Frustrating spins 3/2 on a 7-site fragment of the face-centred cubic lattice

All 7 sites have spin s = 3/2. H = Σ J Sᵢ·Sⱼ over 11 bonds:
J = 1 on 1–3, 2–3, 2–4, 3–5, 3–7, 4–7, 5–6, 6–7
J = x on 3–4, 3–6, 4–6
As x rises from 0, bound the first point x* at which the ground state's total spin changes.

Bounds are rounded outwards (lower ones down, upper ones up), and the intercepts and slopes of the states' lines are rounded up. Percentages come from the printed bounds.

Write H = A + xB. For x ≤ 0, Lieb–Mattis applies to the sublattices {1,2,5,7} and {3,4,6}, of spins 4×3/2 = 6 and 3×3/2 = 9/2, so S = 3/2. Let E be the lowest energy with S = 3/2, and F that of the other 10 sectors. Certified diagonalization (0.1 s) gives, at x = 0:
S | multiplets | energy ≥ | slope ⟨B⟩ ≤
1/2 | 210 | −20.009 | 6.241
3/2 | 364 | −21.744 | 6.282
5/2 | 426 | −20.482 | 6.078
7/2 | 400 | −18.616 | 5.809
9/2 | 315 | −16.081 | 5.488
The 6 sectors left out have energy ≥ −12.810.

Split B into solvable pieces, with S(…) summing spins:
  0.5 S(3,4,6)² ≥ 0.5×(1/2)×(3/2) = 0.375
Subtract the squares' s(s+1) terms, 1.5×3.75 = 5.625. So B ≥ 0.375 − 5.625 = −5.25. By Weyl, F ≥ −20.482 − 5.25x while E's state at x = 0 gives E ≤ −21.743 + 6.282x, so x* ≥ 1.261/11.532 ≥ 0.109.

E and F are concave, so they lie above their chords and below their states' lines ⟨A⟩ + x⟨B⟩. The spin holds while one of E's lines is under F's chords, and has changed once one of F's lines is under E's chords. A coarse scan first finds the spin changed at x = 1, so start there.
x = 1: E ≥ −16.763 with line −18.433 + 1.671x, and F ≥ −17.498 (S = 5/2) with line −17.398 − 0.098x.
  −21.743 + 6.282x minus F's chord is −1.261 at 0 and 2.037 at 1, so x* ≥ 1×1.261/3.298 ≥ 0.38.
  −17.398 − 0.098x minus E's chord is 4.346 at 0 and −0.733 at 1, so x* ≤ 1×4.346/5.079 ≤ 0.86.
x = 0.5: E ≥ −18.753 with line −21.498 + 5.492x, and F ≥ −17.808 (S = 5/2) with line −18.394 + 1.175x.
  [0, 0.5] is safe: at worst, at 0.5, −18.752 < −17.808.
  −21.498 + 5.492x minus F's chord is −0.944 at 0.5 and 1.492 at 1, so x* ≥ 0.5 + 0.5×0.944/2.436 ≥ 0.69.
  −17.398 − 0.098x minus E's chord is 1.306 at 0.5 and −0.733 at 1, so x* ≤ 0.5 + 0.5×1.306/2.039 ≤ 0.83.
x = 0.75: E ≥ −17.517 with line −20.672 + 4.208x, and F ≥ −17.573 (S = 5/2) with line −18.069 + 0.663x.
  −20.672 + 4.208x minus F's chord is −0.76 at 0.5 and 0.057 at 0.75, so x* ≥ 0.5 + 0.25×0.76/0.817 ≥ 0.7325.
  −18.069 + 0.663x minus E's chord is 1.0155 at 0.5 and −0.05475 at 0.75, so x* ≤ 0.5 + 0.25×1.0155/1.07025 ≤ 0.7373.
x = 0.735: E ≥ −17.5808 with line −20.7563 + 4.3206x, and F ≥ −17.5832 (S = 5/2) with line −18.0973 + 0.6997x.
  −20.7563 + 4.3206x minus F's chord is −0.788 at 0.5 and 0.002541 at 0.735, so x* ≥ 0.5 + 0.235×0.788/0.790541 ≥ 0.7342.
  −18.0973 + 0.6997x minus E's chord is 1.00555 at 0.5 and −0.0022205 at 0.735, so x* ≤ 0.5 + 0.235×1.00555/1.0077705 ≤ 0.7345.

So 0.7342 ≤ x* ≤ 0.7345. The width is 0.041% of the lower end, and Weyl's bound reached 15% of that end. To first order in x, S = 5/2 would cross at (−20.482 + 21.744)/(6.282 − 6.078) ≈ 6.19. Classical spins start to cant near 0.500. Further diagonalization finds a ground state with S = 5/2 at x = 0.736 and 1; S = 7/2 at x = 1.5 and 2; S = 9/2 at x = 3, 5 and 10.